An exotic atom with one τ⁻, two p̄ and two K⁻ around a charge 8

One τ⁻, two p̄ and two K⁻, with masses rounded to 11/3, 15/8 and 1, move in the continuum around a fixed point charge, with Coulomb forces alone: H = Σ (pᵢ²/(2mᵢ) − 8/rᵢ) + Σ 1/rᵢⱼ. The p̄ are spin-½ fermions. The K⁻ are bosons. Bound the lowest energy E.

Final and intermediate bounds are rounded outwards (lower ones down, upper ones up). Gaps come from the printed bounds.

1. No repulsion. The 1s orbitals have exponents 88/3, 15 and 8 and energies −352/3, −60 and −32, so E ≥ −352/3 − 2·60 − 2·32 = −904/3 ≥ −301.34.

2. Pair projections. By Cauchy–Schwarz, 1/rᵢⱼ is at least 1/⟨rᵢⱼ⟩ times the projector on both being in 1s. For 1s exponents a and b, ⟨r⟩ = 3/(2a) + 3/(2b) − (3a² + 7ab + 3b²)/(2(a + b)³). With lengths in units of 1/8:
τ⁻p̄: ⟨r⟩ = 3/(22/3) + 3/(15/4) − (3·(11/3)² + 7·(11/3)·(15/8) + 3·(15/8)²)/(2·(133/24)³) ≤ 0.9183, and 8/0.9183 ≥ 8.711
τ⁻K⁻: ⟨r⟩ = 3/(22/3) + 3/2 − (3·(11/3)² + 7·(11/3) + 3·1²)/(2·(14/3)³) ≤ 1.570, and 8/1.570 ≥ 5.095
p̄p̄: ⟨r⟩ = 35/(16·(15/8)) ≤ 1.167, and 8/1.167 ≥ 6.855
p̄K⁻: ⟨r⟩ = 3/(15/4) + 3/2 − (3·(15/8)² + 7·(15/8) + 3·1²)/(2·(23/8)³) ≤ 1.739, and 8/1.739 ≥ 4.600
K⁻K⁻: ⟨r⟩ = 35/16 ≤ 2.188, and 8/2.188 ≥ 3.656
Leaving 1s costs at least 88 for τ⁻, 45 for p̄ and 24 for K⁻. The projectors commute, so it's enough to list the extra energy by how many of each species stay in 1s:
(1, 2, 2): 2·8.711 + 2·5.095 + 6.855 + 4·4.600 + 3.656 = 56.523
(1, 2, 1): 24 + 2·8.711 + 5.095 + 6.855 + 2·4.600 = 62.572
(1, 2, 0): 2·24 + 2·8.711 + 6.855 = 72.277
(1, 1, 2): 45 + 8.711 + 2·5.095 + 2·4.600 + 3.656 = 76.757
(0, 2, 2): 88 + 6.855 + 4·4.600 + 3.656 = 116.911
In all other cases the excitations alone cost more than the first row. The least is at (1, 2, 2), so E ≥ −904/3 + 56.523 ≥ −244.82.

3. A trial state. The orbital e^(−ar) has ⟨p²⟩ = a² and ⟨1/r⟩ = a, and repels e^(−br) by ab(a² + 3ab + b²)/(a + b)³. Use e^(−29r) for τ⁻, e^(−13r) for p̄ and e^(−5.5r) for K⁻, with opposite spins for the two p̄.
τ⁻: 29²/(22/3) − 8·29 ≤ −117.31
p̄: 13²/(15/4) − 8·13 ≤ −58.93
K⁻: 5.5²/2 − 8·5.5 ≤ −28.87
τ⁻p̄: ⟨1/r⟩ = 29·13·(29² + 3·29·13 + 13²)/42³ ≤ 10.895
τ⁻K⁻: ⟨1/r⟩ = 29·5.5·(29² + 3·29·5.5 + 5.5²)/34.5³ ≤ 5.243
p̄p̄: ⟨1/r⟩ = 5·13/8 = 8.125
p̄K⁻: ⟨1/r⟩ = 13·5.5·(13² + 3·13·5.5 + 5.5²)/18.5³ ≤ 4.673
K⁻K⁻: ⟨1/r⟩ = 5·5.5/8 ≤ 3.438
E ≤ −117.31 − 2·58.93 − 2·28.87 + 2·10.895 + 2·5.243 + 8.125 + 4·4.673 + 3.438 ≤ −230.37.

Result: −244.82 ≤ E ≤ −230.37. The gap is 20.4% of the trial energy's rise above step 1, 70.97. The trial orbitals correspond to charges of about 7.91 for τ⁻, 6.93 for p̄ and 5.50 for K⁻.

Second case. One τ⁻, two p̄ and two K⁻, with masses rounded to 11/3, 15/8 and 1, move in the continuum around a fixed point charge, with Coulomb forces alone: H = Σ (pᵢ²/(2mᵢ) − 10/rᵢ) + Σ 1/rᵢⱼ.

1. No repulsion. The 1s orbitals have exponents 110/3, 75/4 and 10 and energies −550/3, −375/4 and −50, so E ≥ −550/3 − 2·(375/4) − 2·50 = −2825/6 ≥ −470.9.

2. Pair projections. With lengths in units of 1/10:
τ⁻p̄: ⟨r⟩ = 3/(22/3) + 3/(15/4) − (3·(11/3)² + 7·(11/3)·(15/8) + 3·(15/8)²)/(2·(133/24)³) ≤ 0.9183, and 10/0.9183 ≥ 10.88
τ⁻K⁻: ⟨r⟩ = 3/(22/3) + 3/2 − (3·(11/3)² + 7·(11/3) + 3·1²)/(2·(14/3)³) ≤ 1.570, and 10/1.570 ≥ 6.36
p̄p̄: ⟨r⟩ = 35/(16·(15/8)) ≤ 1.167, and 10/1.167 ≥ 8.56
p̄K⁻: ⟨r⟩ = 3/(15/4) + 3/2 − (3·(15/8)² + 7·(15/8) + 3·1²)/(2·(23/8)³) ≤ 1.739, and 10/1.739 ≥ 5.75
K⁻K⁻: ⟨r⟩ = 35/16 ≤ 2.188, and 10/2.188 ≥ 4.57
Leaving 1s costs at least 137.5 for τ⁻, 70.3 for p̄ and 37.5 for K⁻.
(1, 2, 2): 2·10.88 + 2·6.36 + 8.56 + 4·5.75 + 4.57 = 70.61
(1, 2, 1): 37.5 + 2·10.88 + 6.36 + 8.56 + 2·5.75 = 85.68
(1, 1, 2): 70.3 + 10.88 + 2·6.36 + 2·5.75 + 4.57 = 109.97
(0, 2, 2): 137.5 + 8.56 + 4·5.75 + 4.57 = 173.63
In all other cases the excitations alone cost more than the first row. The least is at (1, 2, 2), so E ≥ −2825/6 + 70.61 ≥ −400.3.

3. A trial state. Use e^(−36r) for τ⁻, e^(−17r) for p̄ and e^(−7.6r) for K⁻, with opposite spins for the two p̄.
τ⁻: 36²/(22/3) − 10·36 ≤ −183.2
p̄: 17²/(15/4) − 10·17 ≤ −92.9
K⁻: 7.6²/2 − 10·7.6 ≤ −47.1
τ⁻p̄: ⟨1/r⟩ = 36·17·(36² + 3·36·17 + 17²)/53³ ≤ 14.07
τ⁻K⁻: ⟨1/r⟩ = 36·7.6·(36² + 3·36·7.6 + 7.6²)/43.6³ ≤ 7.18
p̄p̄: ⟨1/r⟩ = 5·17/8 ≤ 10.63
p̄K⁻: ⟨1/r⟩ = 17·7.6·(17² + 3·17·7.6 + 7.6²)/24.6³ ≤ 6.38
K⁻K⁻: ⟨1/r⟩ = 5·7.6/8 = 4.75
E ≤ −183.2 − 2·92.9 − 2·47.1 + 2·14.07 + 2·7.18 + 10.63 + 4·6.38 + 4.75 = −379.8.

Result: −400.3 ≤ E ≤ −379.8. The gap is 22.5% of the trial energy's rise above step 1, 91.1. The trial orbitals correspond to charges of about 9.82 for τ⁻, 9.07 for p̄ and 7.60 for K⁻.

Third case. One τ⁻, two p̄ and two K⁻, with masses rounded to 11/3, 15/8 and 1, move in the continuum around a fixed point charge, with Coulomb forces alone: H = Σ (pᵢ²/(2mᵢ) − 20/rᵢ) + Σ 1/rᵢⱼ.

1. No repulsion. The 1s orbitals have exponents 220/3, 75/2 and 20 and energies −2200/3, −375 and −200, so E ≥ −2200/3 − 2·375 − 2·200 = −5650/3 ≥ −1883.4.

2. Pair projections. With lengths in units of 1/20:
τ⁻p̄: ⟨r⟩ = 3/(22/3) + 3/(15/4) − (3·(11/3)² + 7·(11/3)·(15/8) + 3·(15/8)²)/(2·(133/24)³) ≤ 0.9183, and 20/0.9183 ≥ 21.77
τ⁻K⁻: ⟨r⟩ = 3/(22/3) + 3/2 − (3·(11/3)² + 7·(11/3) + 3·1²)/(2·(14/3)³) ≤ 1.570, and 20/1.570 ≥ 12.73
p̄p̄: ⟨r⟩ = 35/(16·(15/8)) ≤ 1.167, and 20/1.167 ≥ 17.13
p̄K⁻: ⟨r⟩ = 3/(15/4) + 3/2 − (3·(15/8)² + 7·(15/8) + 3·1²)/(2·(23/8)³) ≤ 1.739, and 20/1.739 ≥ 11.50
K⁻K⁻: ⟨r⟩ = 35/16 ≤ 2.188, and 20/2.188 ≥ 9.14
Leaving 1s costs at least 550 for τ⁻, 281.2 for p̄ and 150 for K⁻.
(1, 2, 2): 2·21.77 + 2·12.73 + 17.13 + 4·11.50 + 9.14 = 141.27
(1, 2, 1): 150 + 2·21.77 + 12.73 + 17.13 + 2·11.50 = 246.4
(1, 1, 2): 281.2 + 21.77 + 2·12.73 + 2·11.50 + 9.14 = 360.57
(0, 2, 2): 550 + 17.13 + 4·11.50 + 9.14 = 622.27
In all other cases the excitations alone cost more than the first row. The least is at (1, 2, 2), so E ≥ −5650/3 + 141.27 ≥ −1742.1.

3. A trial state. Use e^(−72r) for τ⁻, e^(−35r) for p̄ and e^(−18r) for K⁻, with opposite spins for the two p̄.
τ⁻: 72²/(22/3) − 20·72 ≤ −733.0
p̄: 35²/(15/4) − 20·35 ≤ −373.3
K⁻: 18²/2 − 20·18 = −198
τ⁻p̄: ⟨1/r⟩ = 72·35·(72² + 3·72·35 + 35²)/107³ ≤ 28.74
τ⁻K⁻: ⟨1/r⟩ = 72·18·(72² + 3·72·18 + 18²)/90³ ≤ 16.71
p̄p̄: ⟨1/r⟩ = 5·35/8 ≤ 21.88
p̄K⁻: ⟨1/r⟩ = 35·18·(35² + 3·35·18 + 18²)/53³ ≤ 14.56
K⁻K⁻: ⟨1/r⟩ = 5·18/8 = 11.25
E ≤ −733.0 − 2·373.3 − 2·198 + 2·28.74 + 2·16.71 + 21.88 + 4·14.56 + 11.25 ≤ −1693.3.

Result: −1742.1 ≤ E ≤ −1693.3. The gap is 25.7% of the trial energy's rise above step 1, 190.1. The trial orbitals correspond to charges of about 19.6 for τ⁻, 18.7 for p̄ and 18.0 for K⁻. Each particle outside 1s adds at least 105 in step 2, where (1, 2, 1) is the cheapest of all cases, so their mean number in the ground state is at most 48.8/105 ≤ 0.47.